11 + 12 unequal charges on the sphere S² with the logarithmic repulsion −ln r

23 classical particles lie on the unit sphere in ℝ³: 11 of kind A with charge q = 1 and 12 of kind B with charge q = 3. A pair at chord distance r has the energy qq′ times −ln r. Enclose the lowest total energy E₀.

Bounds are rounded outwards (lower ones down, upper ones up). Unless stated otherwise, gaps come from the printed bounds.

With t = x·y = 1 − r²/2, two unit charges have f(t) = −½ ln(2 − 2t). The zonal polynomials of S² are P₁ = t, P₂ = (3t² − 1)/2, P₃ = (5t³ − 3t)/2, P₄ = (35t⁴ − 30t² + 3)/8, … By the addition theorem, Σ_ij z_i z_j P_k(t_ij) ≥ 0 for any weights z.

First take z = q. Then any h = Σ c_k P_k ≤ f with c₁, c₂, … ≥ 0 gives E₀ ≥ [2209c₀ − 119h(1)]/2, as Σq = 47 and Σq² = 119. That is the Delsarte–Yudin problem for M = 2209/119 ≈ 18.563 equal particles. If their low multipoles vanished, a particle's partners would have Σ t^j = M⟨t^j⟩ − 1, with the uniform average ⟨t^j⟩, that is −1, 5.1877, −1, 2.7126, −1, 1.6519, … The best h of degree m touches f at the nodes t of their Gauss or Radau rule, with weights w, and proves 59.5 Σ w f. The table uses the unrounded t and w.
m | t (w) | f(t) | lower bound
1 | −0.057 (17.56) | −0.3743 | −391.2
2 | −1 (4.34), 0.253 (13.22) | −0.6931, −0.2008 | −337.1
3 | −0.609 (8.59), 0.472 (8.97) | −0.5845, −0.02729 | −313.4
4 | −1 (1.87), −0.355 (8.69), 0.564 (7.01) | −0.6931, −0.4984, 0.06818 | −306.26
5 | −0.806 (4.45), −0.126 (7.41), 0.618 (5.7) | −0.6421, −0.4059, 0.1348 | −303.43
6 | −1 (0.83), −0.682 (4.76), −0.044 (6.64), 0.632 (5.33) | −0.6931, −0.6065, −0.3679, 0.1528 | −302.95

A single h touches f at the same t for all pairs, whatever their charges. Instead give pairs of the kinds a and b their own h_ab = c_ab + Σ G_k[a, b] P_k ≤ f. If the matrices G_k are positive semidefinite, each multipole term T_k = ½ Σ_ij q_i q_j G_k[a_i, a_j] P_k(t_ij) is nonnegative, and E is a constant plus Σ_pairs qq′(f − h_ab) + Σ T_k. A certificate of degree 4, checked in interval arithmetic, is
h_AA = −0.23017 + 0.673 P₁ + 0.2969 P₂ + 0.1507 P₃ + 0.0638 P₄
h_AB = −0.23159 + 0.6536 P₁ + 0.2717 P₂ + 0.1204 P₃ + 0.0406 P₄
h_BB = −0.23611 + 0.6348 P₁ + 0.2487 P₂ + 0.0974 P₃ + 0.0264 P₄
The G_k pass an exact positivity test, with determinants 2.7×10⁻⁵, 1.8×10⁻⁵, 0.00018, 3.6×10⁻⁵. The constant is qq′c_ab for each pair, less ½q² Σ_k G_k[a, a] for each particle:
E₀ ≥ 55 × (−0.23017) + 396 × (−0.23159) + 594 × (−0.23611) − 5.5 × 1.1844 − 54 × 1.0073 = −305.52673.

Semidefinite programs give the best certificates. The middle columns are the dual optimum's nearest shell with at least 0.05 partners, as t (partners), and are uncertified.
degree | A around A | A around B | B around B | lower bound | seconds
1 | 0.012 (10) | −0.033 (11) | −0.08 (11) | −391.0 | 0.04
2 | 0.35 (8.35) | 0.287 (7.99) | 0.219 (8.4) | −336.8 | 0.06
4 | 0.703 (5.9) | 0.609 (3.55) | 0.508 (4.89) | −305.50 | 0.1
6 | 0.824 (3.56) | 0.69 (2.55) | 0.551 (4.16) | −301.519 | 0.2
8 | 0.849 (1.99) | 0.709 (2.91) | 0.544 (3.91) | −301.174 | 0.2
13 | 0.852 (1.28) | 0.722 (3.02) | 0.56 (3.33) | −300.926 | 0.4
22 | 0.852 (1.32) | 0.722 (2.99) | 0.56 (3.34) | −300.925 | 0.8

The best of 800 numerical descents (point group C1) has its nearest pairs in these ranges (up to four in a row).
pairs | t (partners) | energy of all such pairs
A around A | 0.89 to 0.84 (1.64), 0.54 to 0.45 (1.09), 0.37 to 0.35 (0.36), 0.26 (0.18) | −12.067
A around B | 0.76 to 0.57 (2.75), 0.5 to −0.31 (4.58), −0.4 to −0.89 (3.42), −0.96 to −1 (0.25) | −101.631
B around B | 0.59 to 0.47 (3.5), 0.15 to −0.04 (1.83), −0.11 to −0.15 (0.5), −0.22 to −0.49 (2.83) | −187.108
So −300.925 ≤ E₀ ≤ −300.806. Relative to the correlation energy (the 98.97 saved over random positions), the gap is 2.2% with a single h of degree 6, and with matrices 91% at degree 1, 36% at 2, 4.7% at 4, 0.72% at 6, 0.37% at 8, 0.12% at 13 and 0.12% at 22.

From unrounded values, the last gap comes from f − h on AB pairs (26%), f − h on BB pairs (14%), T₈ (10%), T₇ (10%) and other terms, each no larger (40% in all). In the degree-22 certificate, the top eigenvectors of G₁, G₂, …, times the charges, weight a B 2.87, 2.62, 2.25, 1.78, 1.23, 0.63, −0.01, −0.66 times as much as an A, against the charge ratio 3.